Density-matrix conditions for a ring of 12 sites in the extended Hubbard model

The 12 sites have one orbital each, and the 12 bonds are 1–2–…–12 and 1–12. The Hamiltonian is H = −t Σ hᵢⱼ + U Σ nᵢ↑nᵢ↓ + V Σ (nᵢ − 1)(nⱼ − 1), where hᵢⱼ = Σσ (c†ᵢσ cⱼσ + h.c.) hops along a bond. Here t = 1, U = 2 and V = 0.5 on the bonds, so energies are in units of t.

We bound E₀, the lowest energy of this finite lattice model with 10 electrons and any spin, by minimizing ⟨H⟩ under conditions that every two-electron density matrix obeys. The dual solutions are verified in interval arithmetic.

Bounds are rounded outwards (lower ones down, upper ones up). Gaps, gains and their percentages come from the printed numbers.

The one-electron levels are ±2, ±1.732 (twice), ±1 (twice) and 0 (twice), so 10 free electrons close a shell below a gap of 1.000. The best determinant found gives E₀ ≤ −11.7555 and a Lanczos vector of spin 0 over 627,264 determinants gives E₀ ≤ −12.2310, a correlation energy of 0.4755.

Averaged over spin rotations and the 24 permutations of the sites that preserve H, the one- and two-electron density matrices have 287 distinct entries, which fix ⟨H⟩ and are tied by ⟨Σnᵢ⟩ = 10 and ⟨c†c(Σnᵢ − 10)⟩ = 0. Condition D asks for ⟨A†A⟩ ≥ 0 for every combination A of products cc, which gives blocks of 78 singlet and 66 triplet pairs. Alone, it lets all 45 electron pairs take the ground state of two electrons with the one-body terms divided by 9, after the products of charges are expanded. That energy is at least −0.6475 for a singlet and −0.6328 for a triplet, so E₀ ≥ 6 + 45×(−0.6475) = −23.1375. This puts 7.27 electrons in one orbital.

Q does the same for c†c†, and G for c†c less a constant, with 144 charge and 144 spin operators. T1 and T2 ask for ⟨A†A + AA†⟩ ≥ 0 with A made of ccc or of c†cc, in which three-electron terms cancel. Here their terms lie on at most two sites or on one of the 12 connected triples. Symmetry splits the blocks further.

conditions | largest block | seconds | E₀ ≥ | gap/correlation energy
DQ | 24 | 0.3 | −13.375 | 241%
DG | 36 | 0.8 | −12.390 | 33%
DQG | 36 | 0.9 | −12.3631 | 28%
DQG + T1 | 39 | 1.0 | −12.3406 | 23%
DQG + T2 terms within a bond | 36 | 1.0 | −12.3631 | 28%
DQG + T2 terms on any two sites | 102 | 1.8 | −12.3242 | 20%
DQG + T1 + T2 | 120 | 3.5 | −12.2994 | 14%

The optima found violate the missing conditions by these lowest eigenvalues, for A with a unit vector of coefficients over distinct products of spin orbitals.

optimum | Q (singlet, triplet) | G (charge, spin) | T1 (spin ½, 3/2) | T2 (spin ½, 3/2)
D | −3.3, −3.3 | −12, −29 | −1.9, −0.85 | −7.7, −6.7
DQ | imposed | −0.39, −0.15 | −0.078, ≥ 0 | −0.31, −0.11
DG | −0.038, −0.0027 | imposed | −0.014, ≥ 0 | −0.012, −0.0040
DQG | imposed | imposed | −0.0050, ≥ 0 | −0.0052, −0.0039
DQG + T1 | imposed | imposed | imposed | −0.0031, −0.0046

A most violated T2 operator at the DQG optimum has 41%, 48% and 11% of its weight on one, two and three sites. Of the 0.0637 that T1 and T2 gain together, T1 alone brings 35% and T2 within bonds 0%. Taking one block out of DQG lowers its unrounded bound by 0.491 for G's charge block, 0.175 for G's spin block, 0.084 for D's singlets, 0.027 for D's triplets and 0.026 for Q's singlets, and by under 0.001 for Q's triplets. Some of the uncertified optimal moments compare with the symmetry-averaged trial state's as follows.

moment | DQ | DQG | all five | trial state
⟨n₁↑n₁↓⟩ | 0.080 | 0.119 | 0.126 | 0.130
⟨h₁₂⟩ | 1.170 | 1.195 | 1.203 | 1.208
⟨S₁·S₂⟩ | −0.273 | −0.198 | −0.190 | −0.185
natural occupation 4 | 1.865 | 1.911 | 1.918 | 1.941
natural occupation 5 | 1.865 | 1.911 | 1.918 | 1.941
natural occupation 6 | 0.121 | 0.075 | 0.067 | 0.053
natural occupation 7 | 0.121 | 0.075 | 0.067 | 0.053

As the electron number N varies, the first three rungs give these lower bounds.

N | best determinant | trial spin | E₀ ≤ | DQ | DG | DQG | last gap/correlation energy
6 | −8.550 | 0 | −8.941 | −9.464 | −8.997 | −8.991 | 13%
7 | −9.686 | 1/2 | −10.081 | −10.855 | −10.287 | −10.243 | 41%
8 | −10.679 | 1 | −11.062 | −12.026 | −11.287 | −11.243 | 47%
9 | −11.292 | 1/2 | −11.727 | −12.837 | −12.000 | −11.932 | 47%
10 | −11.7555 | 0 | −12.2310 | −13.375 | −12.390 | −12.3631 | 28%
11 | −11.134 | 1/2 | −11.604 | −13.039 | −11.956 | −11.889 | 61%
12 | −10.436 | 0 | −10.926 | −12.435 | −11.152 | −11.116 | 39%